Bound states of a network with six attractive vertices and two leads

The wires are BD, DE, EH, GJ of length 1; AB, AK, BC, CF, FI of length 2; EG, HK, JM, KL of length 3. Half-infinite leads start at C and M. A continuous ψ has the energy ∫ψ′² + Σαψ(vertex)², with α = −3 at G and J; α = −2 at C, D, F and L; α = 0 at E, I and K; α = 2 at A, B, H and M. Count the levels λ = −κ² below the continuum, and bound them.

Bounds on λ and κ are rounded outwards (lower ones down, upper ones up), and for the supersolution κ coth κℓ is rounded down and κ/sinh κℓ up. Percentages and factors come from the printed bounds, and are rounded up.

For given vertex values, named after the vertices, the least energy is approached with ψ linear on the wires and nearly constant on the leads:

3A² + 4B² − C² + 7E²/3 − F² − 5G²/3 + 10H²/3 + I²/2 − 5J²/3 + 7K²/6 − 5L²/3 + 7M²/3 − AB − AK − BC − 2BD − CF − 2DE − 2EG/3 − 2EH − FI − 2GJ − 2HK/3 − 2JM/3 − 2KL/3
= (1/2)(I − F)² − (3/2)(F + C/3)² − (5/6)(C + 3B/5)² − (5/3)(L + K/5)² + (7/3)(M − J/7)² − (12/7)(J + 7G/12)² − (13/12)(G + 4E/13)² + 3(A − B/6 − K/6)² + (253/60)(B − 60D/253 − 5K/253)² − (60/253)(D + 253E/60 + K/12)² + (5189/780)(E − 780H/5189 + 65K/5189)² + (49550/15567)(H − 2497K/24775)² + (82993/74325)K².

With six negative squares, there are exactly six negative levels.

Cutting every wire at its midpoint lowers all levels, and forcing ψ = 0 at a vertex's neighbours raises the lowest. Either way, each attractive vertex is left at the centre of a star, whose κ solves one equation.

vertex | cut star | pinned star
C | κ[1 + 2 tanh(κ)] = 2, κ ≤ 0.843 | κ[1 + 2 coth(2κ)] = 2, κ ≥ 0.583
D | κ[2 tanh(κ/2)] = 2, κ ≤ 1.544 | unbound: Σ1/ℓ = 2 ≥ 2
F | κ[2 tanh(κ)] = 2, κ ≤ 1.2 | κ[2 coth(2κ)] = 2, κ ≥ 0.957
G, J | κ[tanh(κ/2) + tanh(3κ/2)] = 3, κ ≤ 1.767 | κ[coth(κ) + coth(3κ)] = 3, κ ≥ 1.41
L | κ[tanh(3κ/2)] = 2, κ ≤ 2.01 | κ[coth(3κ)] = 2, κ ≥ 1.99

So −4.05 ≤ λ₁ ≤ −3.96.

For given vertex values, the least energy plus κ²∫ψ² is a quadratic form. Its matrix Q has the diagonal α + κ×(leads) + Σκ coth κℓ and the off-diagonals −κ/sinh κℓ. At κ = 2.01, (κ coth κℓ, κ/sinh κℓ) is (2.083, 0.549) for ℓ = 1; (2.011, 0.073) for ℓ = 2; (2.010, 0.010) for ℓ = 3. Rounded down and applied to (1, 1, 1, 1, 1, 1, 1, 1, 1, 1, 1, 20, 1), Q gives

A: 6.022×1 − 0.073×(1 + 1) = 5.876
B: 8.105×1 − 0.073×(1 + 1) − 0.549×1 = 7.41
C: 4.032×1 − 0.073×(1 + 1) = 3.886
D: 2.166×1 − 0.549×(1 + 1) = 1.068
E: 6.176×1 − 0.549×(1 + 1) − 0.010×1 = 5.068
F: 2.022×1 − 0.073×(1 + 1) = 1.876
G: 1.093×1 − 0.010×1 − 0.549×1 = 0.534
H: 6.093×1 − 0.549×1 − 0.010×1 = 5.534
I: 2.011×1 − 0.073×1 = 1.938
J: 1.093×1 − 0.549×1 − 0.010×1 = 0.534
K: 6.031×1 − 0.073×1 − 0.010×(1 + 20) = 5.748
L: 0.010×20 − 0.010×1 = 0.19
M: 6.020×1 − 0.010×1 = 6.01

Such a positive vector with no negative row (a supersolution) makes Q positive semidefinite, so λ₁ ≥ −4.0401. In general Q has one negative pivot for each level below −κ². Take the pivots from A to M.

At κ = 2 they are 6.00, 8.08, 4.00, 2.11, 6.01, 2.00, 1.07, 6.02, 2.00, 0.792, 6.00, 8.2×10⁻⁶, 6.00, and at 1.999 the negative one is L's −0.00099, so −4.0000 ≤ λ₁ ≤ −3.9960.
At κ = 1.759 they are 5.52, 7.39, 3.28, 1.68, 5.26, 1.52, 0.626, 5.55, 1.75, 0.0024, 5.28, −0.241, 5.38, and at 1.758 the negative ones are J's −0.0019 and L's −0.24, so −3.0941 ≤ λ₂ ≤ −3.0905.
At κ = 1.031 they are 4.13, 5.44, 1.15, 0.531, 2.36, 0.068, −0.637, 4.07, 0.014, 0.480, 3.12, −0.968, 4.05, and at 1.03 the negative ones are G's −0.64, I's −0.023 and L's −0.97, so −1.0630 ≤ λ₃ ≤ −1.0609.
At κ = 0.877 they are 3.86, 5.08, 0.720, 0.331, 1.02, −0.279, −0.885, 3.39, 1.28, 0.0064, 2.67, −1.12, 1.22, and at 0.876 the negative ones are F's −0.28, G's −0.89, L's −1.1 and M's −0.82, so −0.7692 ≤ λ₄ ≤ −0.7673.
At κ = 0.812 they are 3.76, 4.94, 0.545, 0.251, 0.037, −0.932, −1.24, −4.32, 1.21, 0.030, 2.39, −1.18, 2.92, and at 0.811 the negative ones are F's −1.5, G's −1.3, H's −6.3, L's −1.2 and M's −1.3, so −0.6594 ≤ λ₅ ≤ −0.6577.
At κ = 0.509 they are 3.32, 4.35, −0.208, 0.00059, −1549, 0.289, −1.36, 3.52, 0.024, −0.781, 1.71, −1.47, 3.14, and at 0.508 the negative ones are C's −0.21, D's −0.00056, G's −1.4, I's −0.0046, J's −0.13 and L's −1.5, so −0.2591 ≤ λ₆ ≤ −0.2580.

Against those upper bounds, κ² of the deepest cut stars overstates the binding energies by at most 1.2%, 1.1%, a factor of 3.0, a factor of 3.2, a factor of 2.2 and a factor of 2.8, and the supersolution, with κ set just above the numerical ground state's, overstates the first by at most 1.2%.